Ground state of 17 particles with the Yukawa repulsion exp(−r)/r on a prolate spheroid

17 identical classical particles lie on the spheroid ρ² + (z/1.5)² = 1 (ρ is the distance from the z axis). Each of the 136 pairs adds v = exp(−r)/r, with r the straight-line distance. Enclose the lowest energy E₀ over all configurations.

Bounds are rounded outwards (lower ones down, upper ones up). Gaps come from the printed bounds.

The tangent in r² at r = 2.19 gives v ≥ 0.13261 − 0.016996r² (rounded outwards). All points lie in a ball of squared radius 2.25, so Σ_pairs r² ≤ 650.25, and E₀ ≥ 6.9. A regular 17-gon at ρ = 1 has the distances 0.367, 0.722, 1.053, 1.347, 1.596, 1.79, 1.924, 1.991. Unrounded, they give v = 1.884, 0.6721, 0.3314, 0.1929, 0.1270, 0.09323, 0.07594, 0.06854, so E₀ ≤ 58.6.

The best of 600 numerical descents (point group D5h), with its particles grouped by place on the meridian, and with distances and energies from the unrounded positions:
particles | ρ | z | azimuths φ (°) | nearest r | Σv within
1 | 0 | 1.5 | – | 0.999 | 0
5 | 0.799 | 0.901 | 0 72 144 216 288 | 0.94 | 2.7971
5 | 1 | 0 | 36 108 180 252 324 | 1.076 | 1.7051
5 | 0.799 | −0.901 | 0 72 144 216 288 | 0.94 | 2.7971
1 | 0 | −1.5 | – | 0.999 | 0
Pairs between rows add 1.8432 (1 with 2), 0.4572 (1 with 3), 0.1573 (1 with 4), 0.0166 (1 with 5), 4.5492 (2 with 3), 1.5035 (2 with 4), 0.1573 (2 with 5), 4.5492 (3 with 4), 0.4572 (3 with 5), 1.8432 (4 with 5). The total, verified and rounded up, gives E₀ ≤ 22.834.

Let K(x, x′) = Σ_m K_m(s, s′) cos m(φ − φ′), s being the place on the meridian. If each K_m is a positive semidefinite form in a few functions of s, then Σ_ij K, with i = j included, is a sum of squares. Subtracting it and sharing the one-body terms among the pairs gives E₀ ≥ 136 min [v − 2K(x, x′) + W(x) + W(x′)] with W = −K(x, x)/16. With functions adapted to the trial configuration above, a semidefinite program picks K at sampled positions, and the minimum is then bounded rigorously on small cells that cover all positions. Its dual, the relaxed optimum, is a pair distribution that no configuration need have. The table gives its (uncertified) particle count and mean z in zones cut midway between the rows above. Gaps are relative to 17a|v′(a)| = 13.7, with a = 0.940 the median nearest distance.
functions for m = 0, 1, … | relaxed optimum | lower bound | gap | seconds
4 2 1 | 3.2 at 1.49, 0.68 at 0.96, 9.26 at ≈0, 0.68 at −0.98, 3.18 at −1.49 | 17.26 | 41% | 7.3
6 3 3 1 | 1.59 at 1.39, 3.99 at 0.86, 5.75 at ≈0, 4.16 at −0.86, 1.51 at −1.39 | 20.87 | 14% | 5.2
8 6 5 3 2 1 | 0.89 at 1.47, 4.84 at 0.9, 5.52 at ≈0, 4.79 at −0.89, 0.96 at −1.46 | 22.646 | 1.4% | 6.2
11 9 7 6 5 4 3 1 | 1.06 at 1.45, 4.59 at 0.91, 5.75 at ≈0, 4.55 at −0.92, 1.05 at −1.45 | 22.744 | 0.66% | 8.0
13 12 11 10 9 8 7 5 4 2 1 | 1.12 at 1.44, 4.72 at 0.88, 5.34 at ≈0, 4.7 at −0.89, 1.12 at −1.45 | 22.759 | 0.55% | 18

A harmonic costs nothing on a thin ring where its own sum vanishes. On the trial's first row of 5, the unrounded angles give Σ_ij cos m(φ − φ′) = 0, 0, 0, 0, 25, 0, 0, 0, 0, 25 for m = 1 to 10. Of the best kernel's gap of 0.075 (with shares from unrounded values), 50% is the trial's Σ_ij K, led by m = 0 (38%) and m = 5 (12%). Passing from sampled positions to whole cells loses 19%, and the rest is pairs above the minimum.

The number n of particles with |z| < 1.5 cos(5π/32) ≈ 1.323 is 15 in the trial and 14.83 in the best kernel's relaxed optimum. Adding up the table's zones by their means would give 14.76, but the cut runs through a zone. Once n is fixed, pairs with two, one or no particles there can have separate minima. For n = 15 a new kernel gives 105 × 0.167358 + 30 × 0.167355 + 1 × 0.167346 ≥ 22.760. One more kernel is made for n = 0 to 14 together and one for n = 16 to 17 together (48 s in all), and each n takes the best bound from any kernel, the earlier ones included:
n | E, at least
0 to 1 | 22.788
2 | 22.787
3 | 22.786
4 | 22.785
5 | 22.784
6 | 22.782
7 | 22.780
8 | 22.778
9 | 22.776
10 | 22.774
11 | 22.771
12 | 22.768
13 | 22.765
14 | 22.762
15 | 22.760
16 | 22.768
17 | 22.774
No value of n is ruled out. In all, 22.760 ≤ E₀ ≤ 22.834, a gap of 0.54% against the tangent's 116%.